BC₃²²⁺ as an irregular cluster: a two-sided bound from Temple's inequality, with the next level bounded by Sturmians

An electron moves around these fixed nuclei, with positions (x, y, z) in bohr:
  1: charge 5 at (0.01, 0.09, −0.01)
  2: charge 6 at (−0.1, 0.01, 0.01)
  3: charge 6 at (−0.01, −0.07, −0.01)
  4: charge 6 at (0.1, 0, 0.01)
E is the ground-state energy. In atomic units, without the constant repulsion between the nuclei, H = −∇²/2 + V, where V is the sum over the nuclei of −(charge)/(distance from the nucleus). Write Δ for ∇².
A variational calculation with many Gaussians gives E ≈ −133.77 (computed). It guides the search, but the proof does not rely on it. The task is to bound E from both sides, without a basis set. Proved bounds are rounded outwards at each step, and the window comes from the printed bounds.

Let E₁ be the next level. On these states (H − E)(H − E₁) ≥ 0, as no level lies between. For a trial state with mean ⟨H⟩ < E₁ and variance σ² = ⟨H²⟩ − ⟨H⟩², that gives
  ⟨H⟩ − σ²/(E₁ − ⟨H⟩) ≤ E ≤ ⟨H⟩ (Temple's inequality).
E₁ may be replaced by a proved lower bound that is still above ⟨H⟩, but not by a variational estimate, which is too high. So first bound E₁ from below.

Let T = (k² − ∇²)/2. By the Birman–Schwinger principle, H has as many levels below −k²/2 as −kT⁻¹V has eigenvalues above k. For one nucleus of charge Z, that operator's eigenvalues are Z/n, and its eigenfunctions are the Sturmians of shell n, which are hydrogen-like orbitals that all have the exponent k. Keep the shells n ≤ N on each nucleus, and raise its other eigenvalues to Z/(N + 1). In the inner product ⟨f|T|g⟩, that gives
  −kT⁻¹V ≤ C + F,
where the number C is the sum of Z/(N + 1) over the nuclei, and F is the sum of Z(1/n − 1/(N + 1)) times the projection on each shell that is kept. F has finite rank, so its eigenvalues are those of a small matrix of the Sturmians' overlaps. These are polynomials times exponentials, such as (1 + kR) exp(−kR) for two 1s Sturmians a distance R apart. If C plus F's second largest eigenvalue on these states is at most k, then E₁ ≥ −k²/2. Here are the smallest such k, rounded up, as shells are added:
  N | size of the matrix | C | k | F's two largest eigenvalues | −k²/2, rounded down
  1 | 4 | 11.500 | 13.9 | 6.367, 2.321 | −97
  2 | 20 | 7.667 | 12.2 | 10.455, 4.464 | −75
  3 | 56 | 5.750 | 11.9 | 12.437, 6.148 | −71
At k = 11.9, the condition was verified in interval arithmetic, which proves E₁ ≥ −71.

Terms that are alike share a coefficient, and are written as sums:
  Σ is over all the nuclei
  Σ_C is over nucleus 3
  Σ_D is over nucleus 4
  Σ_K is over the pair (2, 3), 0.12 apart
  Σ_L is over the pair (1, 2), 0.14 apart
  Σ_M is over the pair (1, 3), 0.16 apart
  Σ_N is over the pair (1, 4), 0.13 apart
  Σ_O is over the pair (3, 4), 0.13 apart
  Σ_U is over the triple (1, 3, 4)
Inside a sum, a, b and d are the electron's distances from the first, second and third nucleus. So |∇a| = 1 and Δa = 2/a, and c = ∇a·∇b is the cosine of the angle between the directions to the two nuclei. Also r² = x² + y² + z².

Now take ψ = P, with P a combination of Slater-like functions, so that Hψ = VP − ΔP/2. The variance is the mean square of Hψ/ψ − ⟨H⟩, the deviation of the local energy. The tables of regions show where that is large, but do not steer the search. Each round scans a fixed list of functions, with exponents and constants sized from the variational calculation, skipping any that are nearly combinations of those in use. Of the candidates that do not raise ⟨H⟩ too far, it keeps the one that gives the least σ². The others shown are sampled afterwards, favouring a low σ² or ⟨H⟩ but leaving out near-ties with the one kept. These rounds are only computed, and the last state is then treated rigorously.

Using the computed E, draw an exponent at random near 0.9√(−2E), and round it. Start with equal orbitals on all the nuclei, P = Σ(exp(−16a)).
Then ⟨H⟩ ≈ −129 and σ² ≈ 6700. Temple's correction is about 6700/58 ≈ 120.

Round 1. The variance comes from these regions:
  region | probability | share of σ² | mean deviation there
  within 0.05 of nucleus 1 | 5% | 28% | 100
  within 0.05 of nucleus 2 | 5% | 21% | 80
  within 0.05 of nucleus 3 | 6% | 18% | 60
  within 0.05 of nucleus 4 | 5% | 22% | 90
  in between | 76% | 11% | −22
  over 0.2 from every nucleus | 3% | under 0.5% | −17
Some of the candidates have these Laplacians:
  f = exp(−16√(0.01 + r²)), Δf = (256r²/(0.01 + r²) + 16r²/((0.01 + r²)√(0.01 + r²)) − 48/√(0.01 + r²)) exp(−16√(0.01 + r²)).
  f = Σ_D(exp(−40a)), Δf = Σ_D((1600 − 80/a) exp(−40a)).
  f = Σ_N((a + b) exp(−8a − 8b)), Δf = Σ_N((2/a + 2/b − 64 − 16a/b − 16b/a + 128a + 128b − 32c + 128ac + 128bc) exp(−8a − 8b)).
  f = Σ_M(ab exp(−8a − 8b)), Δf = Σ_M((2a/b + 2b/a − 16a(2 + c) − 16b(2 + c) + 2c + 128ab(1 + c)) exp(−8a − 8b)).
With the coefficients that minimize σ² for each of the 90 candidates, the results include:
  function | its coefficient | ⟨H⟩ | σ²
  exp(−16√(0.01 + r²)) | 9.5 | −133.25 | 235
  Σ_D(exp(−40a)) | −0.30 | −129.41 | 5460
  Σ_N((a + b) exp(−8a − 8b)) | 28 | −126.78 | 869
  Σ_M(ab exp(−8a − 8b)) | 180 | −125.61 | 1320
Keep exp(−16√(0.01 + r²)). Rounded, P = Σ(exp(−16a)) + 10 exp(−16√(0.01 + r²)).
Then ⟨H⟩ ≈ −133.2 and σ² ≈ 240. Temple's correction is about 240/62 ≈ 3.9.

Round 2. The variance comes from these regions:
  region | probability | share of σ² | mean deviation there
  within 0.05 of nucleus 1 | 4% | 14% | 11
  within 0.05 of nucleus 2 | 4% | 6% | −10
  within 0.05 of nucleus 3 | 5% | 5% | −6
  within 0.05 of nucleus 4 | 4% | 5% | −9
  in between | 80% | 69% | 1
  over 0.2 from every nucleus | 3% | 1% | −7
Some of the candidates have these Laplacians:
  f = z² exp(−16√(0.01 + r²))/(0.01 + r²), Δf = (2/(0.01 + r²) − 112z²/((0.01 + r²)√(0.01 + r²)) − 14z²/(0.01 + r²)² + 256r²z²/(0.01 + r²)² + 80r²z²/((0.01 + r²)²√(0.01 + r²)) + 8r²z²/(0.01 + r²)³) exp(−16√(0.01 + r²)).
  f = Σ_L(exp(−20a − 20b)), Δf = Σ_L((−40/a − 40/b + 800 + 800c) exp(−20a − 20b)).
  f = Σ_M(exp(−20a − 20b)), Δf = Σ_M((−40/a − 40/b + 800 + 800c) exp(−20a − 20b)).
  f = x² exp(−16√(0.01 + r²))/(0.01 + r²), Δf = (2/(0.01 + r²) − 112x²/((0.01 + r²)√(0.01 + r²)) − 14x²/(0.01 + r²)² + 256r²x²/(0.01 + r²)² + 80r²x²/((0.01 + r²)²√(0.01 + r²)) + 8r²x²/(0.01 + r²)³) exp(−16√(0.01 + r²)).
With the coefficients that minimize σ² for each of the 89 candidates, the results include:
  function | its coefficient | ⟨H⟩ | σ²
  Σ_M(ab exp(−8a − 8b)) | 51 | −133.51 | 161
  z² exp(−16√(0.01 + r²))/(0.01 + r²) | no gain (meaning under about 1%)
  Σ_U((a + b + d) exp(−5.4a − 5.4b − 5.4d)) | 7.7 | −133.42 | 126
  Σ_L(exp(−20a − 20b)) | −1.3 | −133.32 | 220
  Σ_M(exp(−20a − 20b)) | −3.4 | −133.47 | 184
  x² exp(−16√(0.01 + r²))/(0.01 + r²) | 3.6 | −133.46 | 134
Keep Σ_U((a + b + d) exp(−5.4a − 5.4b − 5.4d)). Rounded, P = Σ(exp(−16a)) + 8 exp(−16√(0.01 + r²)) + 8 Σ_U((a + b + d) exp(−5.4a − 5.4b − 5.4d)).
Then ⟨H⟩ ≈ −133.4 and σ² ≈ 130. Temple's correction is about 130/62 ≈ 2.1.

Round 3. The variance comes from these regions:
  region | probability | share of σ² | mean deviation there
  within 0.05 of nucleus 1 | 4% | 17% | 7
  within 0.05 of nucleus 2 | 3% | 13% | −19
  within 0.05 of nucleus 3 | 5% | 12% | −13
  within 0.05 of nucleus 4 | 4% | 12% | −14
  in between | 80% | 45% | 2
  over 0.2 from every nucleus | 4% | 1% | 5
Some of the candidates have these Laplacians:
  f = Σ_M(exp(−16a − 8b)), Δf = Σ_M((−32/a − 16/b + 320 + 256c) exp(−16a − 8b)).
  f = y exp(−16√(0.05 + r²))/(0.05 + r²), Δf = (−80y/((0.05 + r²)√(0.05 + r²)) − 10y/(0.05 + r²)² + 256r²y/(0.05 + r²)² + 80r²y/((0.05 + r²)²√(0.05 + r²)) + 8r²y/(0.05 + r²)³) exp(−16√(0.05 + r²)).
  f = Σ_N(ab exp(−15a − 15b)), Δf = Σ_N((2a/b + 2b/a − 30a(2 + c) − 30b(2 + c) + 2c + 450ab(1 + c)) exp(−15a − 15b)).
  f = Σ_K(exp(−8a − 8b)), Δf = Σ_K((−16/a − 16/b + 128 + 128c) exp(−8a − 8b)).
  f = Σ_N((a² − b²) exp(−40a)), Δf = Σ_N((−240a + 80b²/a + 1600a² − 1600b² + 160bc) exp(−40a)).
With the coefficients that minimize σ² for each of the 88 candidates, the results include:
  function | its coefficient | ⟨H⟩ | σ²
  Σ_M(exp(−16a − 8b)) | −0.79 | −133.53 | 103
  y exp(−16√(0.05 + r²))/(0.05 + r²) | no gain
  x² exp(−16√(0.01 + r²))/(0.01 + r²) | 2.9 | −133.58 | 78.4
  Σ_N(ab exp(−15a − 15b)) | 130 | −133.44 | 110
  Σ_K(exp(−8a − 8b)) | 1.2 | −133.60 | 90.0
  Σ_N((a² − b²) exp(−40a)) | 8.1 | −133.49 | 92.9
Keep x² exp(−16√(0.01 + r²))/(0.01 + r²). Rounded, P = Σ(exp(−16a)) + 8 exp(−16√(0.01 + r²)) + 6 Σ_U((a + b + d) exp(−5.4a − 5.4b − 5.4d)) + 3x² exp(−16√(0.01 + r²))/(0.01 + r²).
Then ⟨H⟩ ≈ −133.6 and σ² ≈ 79. Temple's correction is about 79/63 ≈ 1.3.

Round 4. The variance comes from these regions:
  region | probability | share of σ² | mean deviation there
  within 0.05 of nucleus 1 | 4% | 33% | 2
  within 0.05 of nucleus 2 | 3% | 5% | −5
  within 0.05 of nucleus 3 | 5% | 27% | −19
  within 0.05 of nucleus 4 | 4% | 5% | −1
  in between | 80% | 29% | 1
  over 0.2 from every nucleus | 4% | 1% | 2.6
Some of the candidates have these Laplacians:
  f = Σ_O((b² − a²) exp(−30b)), Δf = Σ_O((60a²/b − 180b − 900a² + 120ac + 900b²) exp(−30b)).
  f = Σ_K((a + b)² exp(−8a − 8b)), Δf = Σ_K((4(a + b)/a − 16(a + b)²/a + 4(a + b)/b − 16(a + b)²/b + 4(1 + c) − 64(1 + c)(a + b) + 128(1 + c)(a + b)²) exp(−8a − 8b)).
  f = Σ_L((a² − b²) exp(−30a)), Δf = Σ_L((−180a + 60b²/a + 900a² − 900b² + 120bc) exp(−30a)).
  f = Σ_M((a² − b²) exp(−30a)), Δf = Σ_M((−180a + 60b²/a + 900a² − 900b² + 120bc) exp(−30a)).
With the coefficients that minimize σ² for each of the 87 candidates, the results include:
  function | its coefficient | ⟨H⟩ | σ²
  Σ_O((b² − a²) exp(−30b)) | no gain
  Σ_K((a + b)² exp(−8a − 8b)) | no gain
  Σ_L((a² − b²) exp(−30a)) | 7.7 | −133.60 | 51.9
  Σ_M((a² − b²) exp(−30a)) | 6.0 | −133.60 | 49.4
  Σ_K(exp(−8a − 8b)) | 0.91 | −133.67 | 59.0
Keep Σ_M((a² − b²) exp(−30a)). Rounded, P = Σ(exp(−16a)) + 7 exp(−16√(0.01 + r²)) + 5.5 Σ_U((a + b + d) exp(−5.4a − 5.4b − 5.4d)) + 2.5x² exp(−16√(0.01 + r²))/(0.01 + r²) + 6 Σ_M((a² − b²) exp(−30a)).
Then ⟨H⟩ ≈ −133.59 and σ² ≈ 50. Temple's correction is about 50/63 ≈ 0.79.

Round 5. The variance comes from these regions:
  region | probability | share of σ² | mean deviation there
  within 0.05 of nucleus 1 | 4% | 3% | −4
  within 0.05 of nucleus 2 | 3% | 15% | −1
  within 0.05 of nucleus 3 | 5% | 27% | −15
  within 0.05 of nucleus 4 | 4% | 15% | 3
  in between | 80% | 39% | 0.8
  over 0.2 from every nucleus | 4% | 1% | 2.5
Some of the candidates have these Laplacians:
  f = Σ_O(exp(−16a)/(0.1 + b)), Δf = Σ_O((−32/(a(0.1 + b)) + 256/(0.1 + b) − 2/(b(0.1 + b)²) + 32c/(0.1 + b)² + 2/(0.1 + b)³) exp(−16a)).
  f = z exp(−16√(0.01 + r²))/(0.01 + r²), Δf = (−80z/((0.01 + r²)√(0.01 + r²)) − 10z/(0.01 + r²)² + 256r²z/(0.01 + r²)² + 80r²z/((0.01 + r²)²√(0.01 + r²)) + 8r²z/(0.01 + r²)³) exp(−16√(0.01 + r²)).
  f = Σ_K(a exp(−16b)), Δf = Σ_K((2/a − 32a/b + 256a − 32c) exp(−16b)).
  f = Σ_K((a − b)² exp(−8a − 8b)), Δf = Σ_K((4(a − b)/a − 16(a − b)²/a − 4(a − b)/b − 16(a − b)²/b + 4(1 − c) + 128(1 + c)(a − b)²) exp(−8a − 8b)).
  f = y² exp(−16√(0.01 + r²))/(0.01 + r²), Δf = (2/(0.01 + r²) − 112y²/((0.01 + r²)√(0.01 + r²)) − 14y²/(0.01 + r²)² + 256r²y²/(0.01 + r²)² + 80r²y²/((0.01 + r²)²√(0.01 + r²)) + 8r²y²/(0.01 + r²)³) exp(−16√(0.01 + r²)).
With the coefficients that minimize σ² for each of the 86 candidates, the results include:
  function | its coefficient | ⟨H⟩ | σ²
  Σ_O(exp(−16a)/(0.1 + b)) | 0.042 | −133.62 | 39.6
  z exp(−16√(0.01 + r²))/(0.01 + r²) | no gain
  Σ_K(a exp(−16b)) | 1.1 | −133.63 | 43.4
  Σ_K((a − b)² exp(−8a − 8b)) | no gain
  y² exp(−16√(0.01 + r²))/(0.01 + r²) | 2.0 | −133.68 | 30.2
Keep y² exp(−16√(0.01 + r²))/(0.01 + r²). Rounded, P = Σ(exp(−16a)) + 8 exp(−16√(0.01 + r²)) + 3 Σ_U((a + b + d) exp(−5.4a − 5.4b − 5.4d)) + 3.2x² exp(−16√(0.01 + r²))/(0.01 + r²) + 6 Σ_M((a² − b²) exp(−30a)) + 2y² exp(−16√(0.01 + r²))/(0.01 + r²).
Then ⟨H⟩ ≈ −133.69 and σ² ≈ 31. Temple's correction is about 31/63 ≈ 0.49.

Round 6. The variance comes from these regions:
  region | probability | share of σ² | mean deviation there
  within 0.05 of nucleus 1 | 4% | 2% | 2.7
  within 0.05 of nucleus 2 | 3% | 19% | −2
  within 0.05 of nucleus 3 | 5% | 26% | −9
  within 0.05 of nucleus 4 | 4% | 18% | 1
  in between | 80% | 34% | 0.5
  over 0.2 from every nucleus | 4% | 1% | −1.5
Some of the candidates have these Laplacians:
  f = Σ_K(exp(−16b)/(0.3 + a)), Δf = Σ_K((−32/(b(0.3 + a)) + 256/(0.3 + a) − 2/(a(0.3 + a)²) + 32c/(0.3 + a)² + 2/(0.3 + a)³) exp(−16b)).
  f = Σ_L((a + b)² exp(−8a − 8b)), Δf = Σ_L((4(a + b)/a − 16(a + b)²/a + 4(a + b)/b − 16(a + b)²/b + 4(1 + c) − 64(1 + c)(a + b) + 128(1 + c)(a + b)²) exp(−8a − 8b)).
With the coefficients that minimize σ² for each of the 85 candidates, the results include:
  function | its coefficient | ⟨H⟩ | σ²
  Σ_K((a − b)² exp(−8a − 8b)) | 3.2 | −133.69 | 29.9
  Σ_O(exp(−16a)/(0.1 + b)) | 0.040 | −133.69 | 21.8
  Σ_K(exp(−8a − 8b)) | 0.54 | −133.73 | 23.1
  Σ_K(exp(−16b)/(0.3 + a)) | 0.074 | −133.71 | 21.2
  Σ_L((a + b)² exp(−8a − 8b)) | 2.9 | −133.70 | 28.9
Keep Σ_K(exp(−16b)/(0.3 + a)). Rounded, P = Σ(exp(−16a)) + 8.6 exp(−16√(0.01 + r²)) + 4 Σ_U((a + b + d) exp(−5.4a − 5.4b − 5.4d)) + 3.6x² exp(−16√(0.01 + r²))/(0.01 + r²) + 5 Σ_M((a² − b²) exp(−30a)) + 2y² exp(−16√(0.01 + r²))/(0.01 + r²) + 0.07 Σ_K(exp(−16b)/(0.3 + a)).
Then ⟨H⟩ ≈ −133.70 and σ² ≈ 22. Temple's correction is about 22/63 ≈ 0.35.

Round 7. The variance comes from these regions:
  region | probability | share of σ² | mean deviation there
  within 0.05 of nucleus 1 | 4% | 1% | −0.6
  within 0.05 of nucleus 2 | 3% | 18% | −6
  within 0.05 of nucleus 3 | 5% | 18% | −4
  within 0.05 of nucleus 4 | 4% | 17% | −4
  in between | 80% | 44% | 0.8
  over 0.2 from every nucleus | 4% | 2% | −0.5
Some of the candidates have these Laplacians:
  f = Σ_C(exp(−40a)), Δf = Σ_C((1600 − 80/a) exp(−40a)).
  f = x exp(−16√(0.05 + r²))/(0.05 + r²), Δf = (−80x/((0.05 + r²)√(0.05 + r²)) − 10x/(0.05 + r²)² + 256r²x/(0.05 + r²)² + 80r²x/((0.05 + r²)²√(0.05 + r²)) + 8r²x/(0.05 + r²)³) exp(−16√(0.05 + r²)).
  f = Σ_M((b² − a²) exp(−30b)), Δf = Σ_M((60a²/b − 180b − 900a² + 120ac + 900b²) exp(−30b)).
  f = Σ_K((b − a) exp(−16b)), Δf = Σ_K((−2/a + 2/b − 64 + 32a/b − 256a + 256b + 32c) exp(−16b)).
With the coefficients that minimize σ² for each of the 84 candidates, the results include:
  function | its coefficient | ⟨H⟩ | σ²
  Σ_C(exp(−40a)) | −0.066 | −133.71 | 19.8
  x exp(−16√(0.05 + r²))/(0.05 + r²) | −1.4 | −133.74 | 19.0
  Σ_M(exp(−16a − 8b)) | no gain
  Σ_M((b² − a²) exp(−30b)) | 4.7 | −133.71 | 17.8
  Σ_K((b − a) exp(−16b)) | 0.78 | −133.72 | 19.8
Keep Σ_M((b² − a²) exp(−30b)). Rounded, P = Σ(exp(−16a)) + 8 exp(−16√(0.01 + r²)) + 4 Σ_U((a + b + d) exp(−5.4a − 5.4b − 5.4d)) + 3.6x² exp(−16√(0.01 + r²))/(0.01 + r²) + 5 Σ_M((a² − b²) exp(−30a)) + 2y² exp(−16√(0.01 + r²))/(0.01 + r²) + 0.15 Σ_K(exp(−16b)/(0.3 + a)) + 5 Σ_M((b² − a²) exp(−30b)).
Then ⟨H⟩ ≈ −133.71 and σ² ≈ 18. Temple's correction is about 18/63 ≈ 0.29.
One more round still finds a gain, but only seven rounds were planned, so stop here.

For the last state kept, integration with interval arithmetic on boxes, with separate bounds at the nuclei and far away, gives −133.733 ≤ ⟨H⟩ ≤ −133.678 and σ² ≤ 18.5. Temple's correction is at most 18.5/62.6 ≤ 0.296, which proves −134.029 ≤ E ≤ −133.678, a window of 0.35.